Two-photon Rabi model with a Kerr term: can a converged truncation be trusted?

A doublet (σz = ±1, σ₊ = σ₋† = |↑⟩⟨↓|) couples to an untruncated oscillator a. In units of a's quantum,
H = a†a + 2.5σz + 0.001a†²a² + 0.51(a² + a†²)(σ₊ + σ₋).
Among the states that H connects to |0,↓⟩ (no quanta), the lowest level seems to settle when a few are kept. Is that plateau the sector's ground energy?

Bounds are rounded outwards (lower ones down, upper ones up). Gaps and percentages come from the printed numbers, and the percentage for the plateau is rounded up.

a²σ₊ annihilates |0,↓⟩, and a†²σ₊ and a†²σ₋ alternately generate |0,↓⟩, |2,↑⟩, |4,↓⟩, |6,↑⟩, |8,↓⟩, …. In this chain d(n) = ⟨n|H|n⟩ and β(n) = ⟨n−1|H|n⟩², counting sites from 0.
|4j,↓⟩: d(2j) = 4j − 2.5 + 0.001(4j)(4j−1) = 0.016j² + 3.996j − 2.5, β(2j) = 0.2601(4j)(4j−1).
|4j+2,↑⟩: d(2j+1) = (4j+2) + 2.5 + 0.001(4j+2)(4j+1) = 0.016j² + 4.012j + 4.502, β(2j+1) = 0.2601(4j+2)(4j+1).
Thus d = −2.5, 4.502, 1.512, 8.53, 5.556, 12.59, 9.632, 16.682, … and β = 0, 0.5202, 3.1212, 7.803, 14.5656, 23.409, 34.3332, 47.3382, ….

Cut after sites 1, 2, 3, 4, 6 and 8, the chain gives the upper bounds −2.573521, −2.582284, −2.584354, −2.584868, −2.585078 and −2.585103.

Further along, a flat wave of alternating sign has about this energy:
n | (d(n) + d(n+1))/2 | β(n+1) | β(n+2) | mean d minus both √β
2 | 5.021 | 7.803 | 14.5656 | −1.59
4 | 9.073 | 23.409 | 34.3332 | −1.62
10 | 21.421 | 120.1662 | 143.5752 | −1.52
20 | 42.641 | 447.8922 | 492.1092 | −0.706
40 | 87.481 | 1727.5842 | 1813.4172 | 3.33
100 | 241.201 | 10560.5802 | 10771.2612 | 34.7
200 | 561.401 | 41928.6402 | 42347.4012 | 151
400 | 1441.801 | 167088.7602 | 167923.6812 | 623

For any weight q > 0, a link can lower the energy by at most qψ(n)² + (β/q)ψ(n−1)², by a completed square. So H ≥ diag R, with R(n) = d(n) − q(n) − β(n+1)/q(n+1) and q(0) = 0. The weights q(2j) = 0.5(4j) and q(2j+1) = 0.6(4j+2) give
R(2j) = 0.016j² + 3.996j − 2.5 − 0.5(4j) − 0.4335(4j+1) = 0.016j² + 0.262j − 2.9335,
R(2j+1) = 0.016j² + 4.012j + 4.502 − 0.6(4j+2) − 0.5202(4j+3) = 0.016j² − 0.4688j + 1.7414.
So the lowest energy is E ≥ R(0) = −2.9335.

Now keep up to 12 sites exact. For the tail, q(2j) = 0.51(4j) and q(2j+1) = 0.6(4j+2) give
R(2j) = 0.016j² + 3.996j − 2.5 − 0.51(4j) − 0.4335(4j+1) = 0.016j² + 0.222j − 2.9335,
R(2j+1) = 0.016j² + 4.012j + 4.502 − 0.6(4j+2) − 0.51(4j+3) = 0.016j² − 0.428j + 1.772.
Beyond site 11, R(n) ≥ R(27) = −1.088 ≥ x = −2.58512, so there the pivots of H − x, eliminated inwards by p(n) = d(n) − x − β(n+1)/p(n+1), are at least q(n). From q(12) = 12.24, rounding down:
p(11): 27.54712 − 143.5752/12.24 → 15.81712
p(10): 20.46512 − 120.1662/15.81712 → 12.86789
p(9): 23.39112 − 98.838/12.86789 → 15.71014
p(8): 16.32512 − 79.5906/15.71014 → 11.25892
p(7): 19.26712 − 62.424/11.25892 → 13.72271
p(6): 12.21712 − 47.3382/13.72271 → 8.76749
p(5): 15.17512 − 34.3332/8.76749 → 11.25915
p(4): 8.14112 − 23.409/11.25915 → 6.06201
p(3): 11.11512 − 14.5656/6.06201 → 8.71235
p(2): 4.09712 − 7.803/8.71235 → 3.20149
p(1): 7.08712 − 3.1212/3.20149 → 6.11219
p(0): 0.08512 − 0.5202/6.11219 → 0.00001
All are positive, so E ≥ −2.58512. Each row below is a separate certificate, whose pivots keep more digits than the worked ones. With S = d(0) − E ≈ 0.0851:
last site kept | lower (pivots) | upper (chain cut there) | gap/S | time
1 | −2.70 (tail) | −2.57 | 1.5 | 4 ms
2 | −2.595 | −2.582 | 0.15 | 4 ms
4 | −2.58564 | −2.58486 | 0.0092 | 3 ms
6 | −2.585158 | −2.585078 | 9.4e-4 | 4 ms
9 | −2.5851102 | −2.5851063 | 4.6e-5 | 4 ms
11 | −2.58510868 | −2.58510794 | 8.7e-6 | 4 ms
(tail): set by the least R further out.

So the plateau is the lowest level, to within 0.007% of S. The last trial state peaks on site 0, |0,↓⟩, with ⟨a†a⟩ ≈ 0.0485 and ⟨σz⟩ ≈ −0.972 (uncertified). The first bound is short by 409% of S.